How low can the lattice energy of rigid-ion AlVO₄ be, over all crystal structures?

Ions are modelled as classical hard spheres with central point charges: Al³⁺ of radius 0.55 Å, V⁵⁺ of radius 0.45 Å and O²⁻ of radius 1.4 Å. Two ions that don't overlap have the energy Z_i Z_j/r, with r in Å, so the unit is e²/(4πε₀ Å), about 14.4 eV. The radii only define a model, which needn't reproduce a real compound. Bound E₀, the infimum of the Ewald energy per formula unit over all periodic arrangements with the composition AlVO₄, at any density and with any cell.

Bounds are rounded outwards (lower ones down, upper ones up). Gaps come from the printed bounds.

Onsager spreads each charge over its ion's surface. By Newton's theorem no pair energy changes, and the total with the self-energies Z²/(2R) is a nonnegative field energy. So E₀ ≥ −(9/0.55 + 25/0.45 + 16/1.4)/2 ≈ −(16.3636 + 55.5556 + 11.4286)/2 ≥ −41.7. Shells of like sign may overlap, since that only lowers their repulsion. So the cations' shells can grow by δ if the anions' shrink by δ. The best δ solves 9/(0.55 + δ)² + 25/(0.45 + δ)² = 16/(1.4 − δ)², and δ = 0.64 gives E₀ ≥ −(9/1.19 + 25/1.09 + 16/0.76)/2 ≈ −(7.563 + 22.9358 + 21.0526)/2 ≥ −25.78.

The contact distances are Al–Al 1.1, Al–V 1, Al–O 1.95, V–V 0.9, V–O 1.85, O–O 2.8, and the radius ratios are 0.39 and 0.32. Each structure type (or its antitype) below has its free parameters tuned within a range and is shrunk until ions touch. Only the nearest shells are listed.
type | O around Al | O around V | touching, to 0.5% | volume (Å³) | E, at most
zircon (c/a = 1.05) | 4 at 1.95, 4 at 2.75 | 4 at 1.85, 4 at 3.44 | Al–O, V–O | 76.3 | −19.28
TlAlF₄ (c/a = 1.71) | 8 at 3.13, 8 at 3.92 | 6 at 1.98, 16 at 4.43 | O–O | 106 | −17.88
The first is I4₁/amd (origin choice 1) with a = 6.625 and c/a = 1.05, Al at (0, 0, 0), V at (0, 0, 1/2), O at (0, 0.219, 0.335).
The zircon type lies 6.5 above the better smearing bound. No shells overlap in it, so all of that is field energy.

More generally, replace each pair energy by a smooth h_ij(r) that is no larger beyond contact. If the matrix of Fourier transforms ĥ_ij(k) is positive semidefinite, the sum of h over all pairs and self-pairs is a sum of squares over k, so E₀ ≥ −[h_AlAl(0) + h_VV(0) + 4h_OO(0)]/2. A semidefinite program takes h_ij as a Gaussian-smoothed pair energy plus a polynomial in r² times a Gaussian, and interval arithmetic verifies it. Its dual is the relaxed optimum, a set of neighbour shells (uncertified, and counted only above 0.02 neighbours) that no crystal need have. Gaps are relative to the best lattice energy found.
method | O touching Al | O touching V | h_AlAl(0), h_VV(0), h_OO(0) | lower bound | gap | seconds (per Gaussian width)
ionic radii | – | – | 16.364, 55.556, 2.857 | −41.7 | 116% | –
shifted radii | – | – | 7.563, 22.936, 5.263 | −25.78 | 34% | –
degree 3 | 3.88 | 7.36 | 5.407, 16.038, 5.417 | −21.56 | 12% | 1.7
degree 7 | 3.96 | 6.63 | 5.565, 16.464, 5.022 | −21.06 | 9.2% | 3.2
degree 15 | 3.9 | 6.57 | 5.554, 16.436, 5.011 | −21.02 | 9.0% | 6.1
degree 23 | 3.91 | 6.57 | 5.555, 16.438, 5.010 | −21.02 | 9.0% | 7.3
So −21.02 ≤ E₀ ≤ −19.28.

nearest shells | relaxed optimum | zircon type
Al around Al | 4.66 at 3.64, 4.55 at 4.46 | 4 at 3.74, 8 at 5.83
V around Al | 2.9 at 3.54, 0.036 at 4.35 | 2 at 3.48, 4 at 3.74
O around Al | 3.91 at 1.95, 14 at 3.86 | 4 at 1.95, 4 at 2.75
V around V | 7.77 at 3.45, 5 at 4.24 | 4 at 3.74, 8 at 5.83
O around V | 6.57 at 1.85, 25.2 at 3.76 | 4 at 1.85, 4 at 3.44
O around O | 12.4 at 2.80, 12.1 at 4.24 | 8 at 2.89–2.95, 2 at 3.08
Without the hard cores between like charges, the bound falls to −23.09, and the optimum has O–O pairs at 2.03.